H₅⁴⁺ as an irregular planar cluster: a lower bound from the local energy, built term by term

An electron moves around these fixed nuclei, with positions (x, y, z) in bohr:
  1: charge 1 at (−1.3, −0.8, 0)
  2: charge 1 at (0.3, −1.5, 0)
  3: charge 1 at (0.5, 0.8, 0)
  4: charge 1 at (2.1, 0.4, 0)
  5: charge 1 at (−1.6, 1.1, 0)
E is the ground-state energy. In atomic units, without the constant repulsion between the nuclei, H = −∇²/2 + V, where V is the sum over the nuclei of −(charge)/(distance from the nucleus). Write Δ for ∇².
A variational calculation with many Gaussians gives E ≈ −2.5675 (computed). The task is to prove a lower bound without a basis set.

Terms that are alike share a coefficient, and are written as sums:
  Σ is over all the nuclei
  Σ_A is over nucleus 1
  Σ_B is over nucleus 2
  Σ_C is over nucleus 3
  Σ_D is over nucleus 4
  Σ_F is over nucleus 5
  Σ_K is over the pair (3, 4), 1.6 apart
  Σ_L is over the pair (1, 2), 1.7 apart
  Σ_M is over the pair (1, 5), 1.9 apart
  Σ_N is over the pair (3, 5), 2.1 apart
  Σ_O is over the pair (2, 3), 2.3 apart
  Σ_P is over the pair (1, 3), 2.4 apart
Inside a sum, a is the electron's distance from the first nucleus and b from the second. So |∇a| = 1 and Δa = 2/a, and c = ∇a·∇b is the cosine of the angle between the directions to the two nuclei. Also r² = x² + y² + z².

The local energy of φ = exp(−S) is
  W = Hφ/φ = V + ΔS/2 − |∇S|²/2.
For any state ψ, integration by parts gives ⟨ψ|H − W|ψ⟩ = ∫|∇ψ − ψ∇φ/φ|²/2 ≥ 0, so E ≥ inf W (Barta's inequality). Here S must be finite inside the region. It may have cusps, but no kink across a surface, which would add a delta function to W. W is concave in the coefficients of S, so optimizing them is a convex problem with one constraint for each configuration, and only a few constraints are active. Adding a multiple of f to S changes W at the rate Δf/2 − ∇S·∇f. It can raise the best bound by at most its coefficient times the sum of these rates, weighted by the active constraints' Lagrange multipliers. Limits are for ε → 0⁺. Where W diverges, the constraint is that its leading coefficient is not negative, and the rates are those of that coefficient. The rates use the printed coefficients. Multipliers and optimized values are only computed. The multipliers add up to 1, apart from those where W diverges, and negligible ones are left out. “Proved” means that W ≥ the bound was verified for all configurations by interval arithmetic on boxes, with 1/r as a coordinate far away, and with each pole bounded through its coefficient. Proved bounds are rounded down, and the gaps and their percentages come from the bounds and E as printed.

Start with S = α Σ_A(a) + β Σ_B(a) + γ Σ_C(a) + δ Σ_D(a) + η Σ_F(a), a product of orbitals on all the nuclei. W's poles at the nuclei must not be negative, so α ≥ 1, β ≥ 1, γ ≥ 1, δ ≥ 1 and η ≥ 1. But far away all the ∇a are parallel, so |∇S|² tends to at least 25, and the best bound is only −25/2. S needs each cusp only near its own nucleus.

Each new term comes from a scan of simple ones, with additive constants sized from the variational calculation. Every candidate in turn is added, with all the coefficients roughly optimized, and one is picked by how close its bound comes to the computed E, with a penalty for a long formula. The other candidates shown are sampled afterwards, favouring those that gain, but leaving out any that beat it or nearly tie. Pairs of the candidates shown are tried too, though some may be skipped. A pair is kept only if it looks clearly better than those tried that include the term picked and have no tiny coefficient. The search also tries dropping a term that it added earlier, or changing any additive constant in it. These tries are reported only when they are adopted.

Round 1. About 360 candidates are tried for a term ζf, including these:
  f = 1/(5 + r²), Δf = 8r²/(5 + r²)³ − 6/(5 + r²)².
  f = ln(Σ(exp(−a))), for which, with m for the sum, ∇m = Σ((−exp(−a))∇a), Δm = Σ((1 − 2/a) exp(−a)) and Δf = Δm/m − |∇m|²/m².
  f = Σ_L((a − b)³), Δf = Σ_L(−6a²/b + 30a + 6b²/a − 30b − 12ac + 12bc).
  f = Σ_B(√(5 + a²)), Δf = Σ_B(3/√(5 + a²) − a²/((5 + a²)√(5 + a²))).
With all the coefficients optimized again:
  f | best ζ | bound
  1/(5 + r²) | no gain (meaning under about 1% of what is left to gain)
  ln(Σ(exp(−a))) | −1.3 | −2.66
  Σ_L((a − b)³) | no gain
  Σ_B(√(5 + a²)) | −1.1 | −8.99
Keep ln(Σ(exp(−a))), so that S = α Σ_A(a) + β Σ_B(a) + γ Σ_C(a) + δ Σ_D(a) + η Σ_F(a) + ζ ln(Σ(exp(−a))).
With ζ = −1.33, η = 0, δ = 0.02, γ = 0.24, β = 0.054 and α = 0.13, E ≥ −2.667 is proved, which leaves a gap of 0.10 to the computed E.
At the optimum, the active constraints are:
  (1) (0.39, 0.15, 0.73), 0.98 from nucleus 3: multiplier 0.68
  (2) (0.71, 1.35, 0), 0.59 from nucleus 3: multiplier 0.19
  (3) (−1.68, −0.95, 0), 0.41 from nucleus 1: multiplier 0.11
  (4) (0.3, −1.7, 0), 0.20 from nucleus 2: multiplier 0.02
  (5) (ε − 1.6, 1.1, 0), on nucleus 5: εW → η − 0.752ζ − 1 (to three digits), multiplier 0.1

Round 2. About 300 candidates are tried for a term κf, including these:
  f = Σ_C(ln(1 + a)), Δf = Σ_C(2/(a(1 + a)) − 1/(1 + a)²).
  f = Σ_O((a − b)³), Δf = Σ_O(−6a²/b + 30a + 6b²/a − 30b − 12ac + 12bc).
  f = Σ_L((a − b)⁴), Δf = Σ_L(8(a − b)³/a − 8(a − b)³/b + 24(1 − c)(a − b)²).
One more from the sample is left out, because its weighted sum of rates is unreliable.
With all the coefficients optimized again:
  f | rates at (1), (2), (3), (4), (5) | weighted sum | best κ | bound
  Σ_C(ln(1 + a)) | −0.031, −0.051, −0.36, −0.37, 0 | −0.078 | −0.32 | −2.649
  Σ_O((a − b)³) | 6.8, −21, −1.1, 73, 0 | 2.0 | no gain
  Σ_L((a − b)⁴) | 0.32, 0.0089, −21, −51, 0 | −3.1 | −0.00077 | −2.663
Keep Σ_C(ln(1 + a)), so that S = α Σ_A(a) + β Σ_B(a) + γ Σ_C(a) + δ Σ_D(a) + η Σ_F(a) + ζ ln(Σ(exp(−a))) + κ Σ_C(ln(1 + a)).
With κ = −0.3, ζ = −1.39, η = −0.04, δ = −0.02, γ = 0.38, β = 0.04 and α = 0.16, E ≥ −2.653 is proved, which leaves a gap of 0.086.

Round 3. About 290 candidates are tried for a term νf, including these:
  f = Σ_A(a²/(3 + a)), Δf = Σ_A(6/(3 + a) − 6a/(3 + a)² + 2a²/(3 + a)³).
  f = ln(Σ_A(exp(−2a)) + Σ_B(exp(−2a)) + Σ_C(exp(−2a)) + Σ_D(exp(−2a)) + 2 Σ_F(exp(−2a))).
  f = Σ_A(ln(3 + a)), Δf = Σ_A(2/(a(3 + a)) − 1/(3 + a)²).
  f = Σ_P(ln(5 + ab)), Δf = Σ_P(2a/(b(5 + ab)) + 2b/(a(5 + ab)) + 2c/(5 + ab) − a²/(5 + ab)² − b²/(5 + ab)² − 2abc/(5 + ab)²).
  f = ln(Σ_A(exp(−2a)) + Σ_B(exp(−2a)) + Σ_C(exp(−2a)) + Σ_D(exp(−2a)) + 1.5 Σ_F(exp(−2a))).
With all the coefficients optimized again:
  f | best ν | bound
  Σ_A(a²/(3 + a)) | 0.28 | −2.632
  ln(Σ_A(exp(−2a)) + Σ_B(exp(−2a)) + Σ_C(exp(−2a)) + Σ_D(exp(−2a)) + 2 Σ_F(exp(−2a))) | 0.025 | −2.647
  Σ_A(ln(3 + a)) | −1.3 | −2.629
  Σ_P(ln(5 + ab)) | 0.17 | −2.643
  ln(Σ_A(exp(−2a)) + Σ_B(exp(−2a)) + Σ_C(exp(−2a)) + Σ_D(exp(−2a)) + 1.5 Σ_F(exp(−2a))) | 0.020 | −2.648
Keep Σ_A(ln(3 + a)), so that S = α Σ_A(a) + β Σ_B(a) + γ Σ_C(a) + δ Σ_D(a) + η Σ_F(a) + ζ ln(Σ(exp(−a))) + κ Σ_C(ln(1 + a)) + ν Σ_A(ln(3 + a)).
With ν = −1.3, κ = −0.42, ζ = −1.444, η = −0.086, δ = −0.03, γ = 0.46, β = −0.005 and α = 0.442, E ≥ −2.632 is proved, which leaves a gap of 0.065.
At the optimum, the active constraints with the largest multipliers, apart from those where W diverges, are:
  (1) (0.59, −0.11, 0.74), 1.2 from nucleus 3: multiplier 0.42
  (2) (−0.1, −0.2, 0.6), 1.3 from nucleus 3: multiplier 0.21
  (3) (0.8, 1.6, 0), 0.85 from nucleus 3: multiplier 0.17
  (4) (−1.6, −0.1, 0), 0.76 from nucleus 1: multiplier 0.09

Round 4. About 290 candidates are tried for a term τf, including these:
  f = ln(Σ_A(exp(−1.2a)) + Σ_B(exp(−1.2a)) + 0.5 Σ_C(exp(−1.2a)) + Σ_D(exp(−1.2a)) + Σ_F(exp(−1.2a))).
  f = ln(Σ_A(exp(−2a)) + Σ_B(exp(−2a)) + 0.5 Σ_C(exp(−2a)) + Σ_D(exp(−2a)) + Σ_F(exp(−2a))).
  f = y²/(1 + r²), Δf = 2/(1 + r²) − 14y²/(1 + r²)² + 8r²y²/(1 + r²)³.
  f = x²/(0.5 + r²), Δf = 2/(0.5 + r²) − 14x²/(0.5 + r²)² + 8r²x²/(0.5 + r²)³.
  f = x²/(1 + r²), Δf = 2/(1 + r²) − 14x²/(1 + r²)² + 8r²x²/(1 + r²)³.
  f = Σ_P(ln(a² + b²)), Δf = Σ_P(12/(a² + b²) − 4a²/(a² + b²)² − 4b²/(a² + b²)² − 8abc/(a² + b²)²).
  f = ln(Σ_A(exp(−1.2a)) + Σ_B(exp(−1.2a)) + Σ_C(exp(−1.2a)) + 2 Σ_D(exp(−1.2a)) + Σ_F(exp(−1.2a))).
With all the coefficients optimized again:
  f | best τ | bound
  ln(Σ_A(exp(−1.2a)) + Σ_B(exp(−1.2a)) + 0.5 Σ_C(exp(−1.2a)) + Σ_D(exp(−1.2a)) + Σ_F(exp(−1.2a))) | 0.25 | −2.626
  ln(Σ_A(exp(−2a)) + Σ_B(exp(−2a)) + 0.5 Σ_C(exp(−2a)) + Σ_D(exp(−2a)) + Σ_F(exp(−2a))) | 0.050 | −2.622
  y²/(1 + r²) | 0.011 | −2.628
  x²/(0.5 + r²) | no gain
  x²/(1 + r²) | no gain
  Σ_P(ln(a² + b²)) | no gain
  ln(Σ_A(exp(−1.2a)) + Σ_B(exp(−1.2a)) + Σ_C(exp(−1.2a)) + 2 Σ_D(exp(−1.2a)) + Σ_F(exp(−1.2a))) | 0.46 | −2.624
Keep ln(Σ_A(exp(−2a)) + Σ_B(exp(−2a)) + 0.5 Σ_C(exp(−2a)) + Σ_D(exp(−2a)) + Σ_F(exp(−2a))), so that S = α Σ_A(a) + β Σ_B(a) + γ Σ_C(a) + δ Σ_D(a) + η Σ_F(a) + ζ ln(Σ(exp(−a))) + κ Σ_C(ln(1 + a)) + ν Σ_A(ln(3 + a)) + τ ln(Σ_A(exp(−2a)) + Σ_B(exp(−2a)) + 0.5 Σ_C(exp(−2a)) + Σ_D(exp(−2a)) + Σ_F(exp(−2a))).
With τ = 0.05, ν = −1, κ = −0.43, ζ = −1.59, η = −0.099, δ = −0.07, γ = 0.46, β = 0.005 and α = 0.368, E ≥ −2.624 is proved, which leaves a gap of 0.057.
At the optimum, the active constraints with the largest multipliers, apart from those where W diverges, are:
  (1) (−0.6, −0.3, 0.6), 1.0 from nucleus 1: multiplier 0.59
  (2) (0.7, −1.9, 0), 0.57 from nucleus 2: multiplier 0.19
  (3) (0.8, 1.5, 0), 0.76 from nucleus 3: multiplier 0.13
  (4) (−1.74, −0.53, 0), 0.52 from nucleus 1: multiplier 0.05

Round 5. About 280 candidates are tried for a term ξf, including these:
  f = x²y²/(5 + r²)², Δf = 2x²/(5 + r²)² + 2y²/(5 + r²)² − 44x²y²/(5 + r²)³ + 24r²x²y²/(5 + r²)⁴.
  f = Σ_P((a − b)⁴), Δf = Σ_P(8(a − b)³/a − 8(a − b)³/b + 24(1 − c)(a − b)²).
  f = (x³ − 3xy²)/(0.5 + r²)², Δf = −36x³/(0.5 + r²)³ + 108xy²/(0.5 + r²)³ + 24r²x³/(0.5 + r²)⁴ − 72r²xy²/(0.5 + r²)⁴.
  f = Σ_F(1/(1 + a²)), Δf = Σ_F(8a²/(1 + a²)³ − 6/(1 + a²)²).
  f = Σ_D(1/(1 + a²)), Δf = Σ_D(8a²/(1 + a²)³ − 6/(1 + a²)²).
  f = (x³ − 3xy²)/(5 + r²)², Δf = −36x³/(5 + r²)³ + 108xy²/(5 + r²)³ + 24r²x³/(5 + r²)⁴ − 72r²xy²/(5 + r²)⁴.
  f = Σ_N(1/(a² + b²)), Δf = Σ_N(−12/(a² + b²)² + 8a²/(a² + b²)³ + 8b²/(a² + b²)³ + 16abc/(a² + b²)³).
With all the coefficients optimized again:
  f | best ξ | bound
  x²y²/(5 + r²)² | no gain
  Σ_P((a − b)⁴) | −0.00020 | −2.621
  (x³ − 3xy²)/(0.5 + r²)² | no gain
  Σ_F(1/(1 + a²)) | 0.030 | −2.621
  Σ_D(1/(1 + a²)) | 0.15 | −2.618
  (x³ − 3xy²)/(5 + r²)² | 0.15 | −2.615
  Σ_N(1/(a² + b²)) | 0.032 | −2.620
Keep (x³ − 3xy²)/(5 + r²)², so that S = α Σ_A(a) + β Σ_B(a) + γ Σ_C(a) + δ Σ_D(a) + η Σ_F(a) + ζ ln(Σ(exp(−a))) + κ Σ_C(ln(1 + a)) + ν Σ_A(ln(3 + a)) + τ ln(Σ_A(exp(−2a)) + Σ_B(exp(−2a)) + 0.5 Σ_C(exp(−2a)) + Σ_D(exp(−2a)) + Σ_F(exp(−2a))) + ξ(x³ − 3xy²)/(5 + r²)².
With ξ = 0.15, τ = 0.08, ν = −1.4, κ = −0.4, ζ = −1.68, η = −0.108, δ = −0.047, γ = 0.422, β = −0.025 and α = 0.477, E ≥ −2.617 is proved, which leaves a gap of 0.050.

Round 6. About 280 candidates are tried for a term θf, including these:
  f = Σ_P((a − b)⁴).
  f = Σ_K(ln(5 + (a − b)²)), Δf = Σ_K(4(a − b)/(a(5 + (a − b)²)) − 4(a − b)/(b(5 + (a − b)²)) + 4(1 − c)/(5 + (a − b)²) + 8(a − b)²(c − 1)/(5 + (a − b)²)²).
  f = Σ_M(a/(a + b)), Δf = Σ_M(2/(a(a + b)) − 2(2 + c)/(a + b)² − 2a/(b(a + b)²) + 4a(1 + c)/(a + b)³).
  f = Σ_N(ln(1 + ab)), Δf = Σ_N(2a/(b(1 + ab)) + 2b/(a(1 + ab)) + 2c/(1 + ab) − a²/(1 + ab)² − b²/(1 + ab)² − 2abc/(1 + ab)²).
  f = Σ_O(ln(5 + (a − b)²)), Δf = Σ_O(4(a − b)/(a(5 + (a − b)²)) − 4(a − b)/(b(5 + (a − b)²)) + 4(1 − c)/(5 + (a − b)²) + 8(a − b)²(c − 1)/(5 + (a − b)²)²).
With all the coefficients optimized again:
  f | best θ | bound
  Σ_P((a − b)⁴) | no gain
  Σ_K(ln(5 + (a − b)²)) | no gain
  Σ_M(a/(a + b)) | −0.068 | −2.614
  Σ_N(ln(1 + ab)) | 0.083 | −2.607
  Σ_O(ln(5 + (a − b)²)) | 0.039 | −2.613
Keep Σ_N(ln(1 + ab)), so that S = α Σ_A(a) + β Σ_B(a) + γ Σ_C(a) + δ Σ_D(a) + η Σ_F(a) + ζ ln(Σ(exp(−a))) + κ Σ_C(ln(1 + a)) + ν Σ_A(ln(3 + a)) + τ ln(Σ_A(exp(−2a)) + Σ_B(exp(−2a)) + 0.5 Σ_C(exp(−2a)) + Σ_D(exp(−2a)) + Σ_F(exp(−2a))) + ξ(x³ − 3xy²)/(5 + r²)² + θ Σ_N(ln(1 + ab)).
With θ = 0.08, ξ = 0.12, τ = 0.07, ν = −1.3, κ = −0.65, ζ = −1.64, η = −0.157, δ = −0.073, γ = 0.513, β = −0.012 and α = 0.46, E ≥ −2.609 is proved, which leaves a gap of 0.042.

In all, S = 0.46 Σ_A(a) − 0.012 Σ_B(a) + 0.513 Σ_C(a) − 0.073 Σ_D(a) − 0.157 Σ_F(a) − 1.64 ln(Σ(exp(−a))) − 0.65 Σ_C(ln(1 + a)) − 1.3 Σ_A(ln(3 + a)) + 0.07 ln(Σ_A(exp(−2a)) + Σ_B(exp(−2a)) + 0.5 Σ_C(exp(−2a)) + Σ_D(exp(−2a)) + Σ_F(exp(−2a))) + 0.12(x³ − 3xy²)/(5 + r²)² + 0.08 Σ_N(ln(1 + ab))
gives E ≥ −2.609. The gap is 1.6% of the binding energy, −E.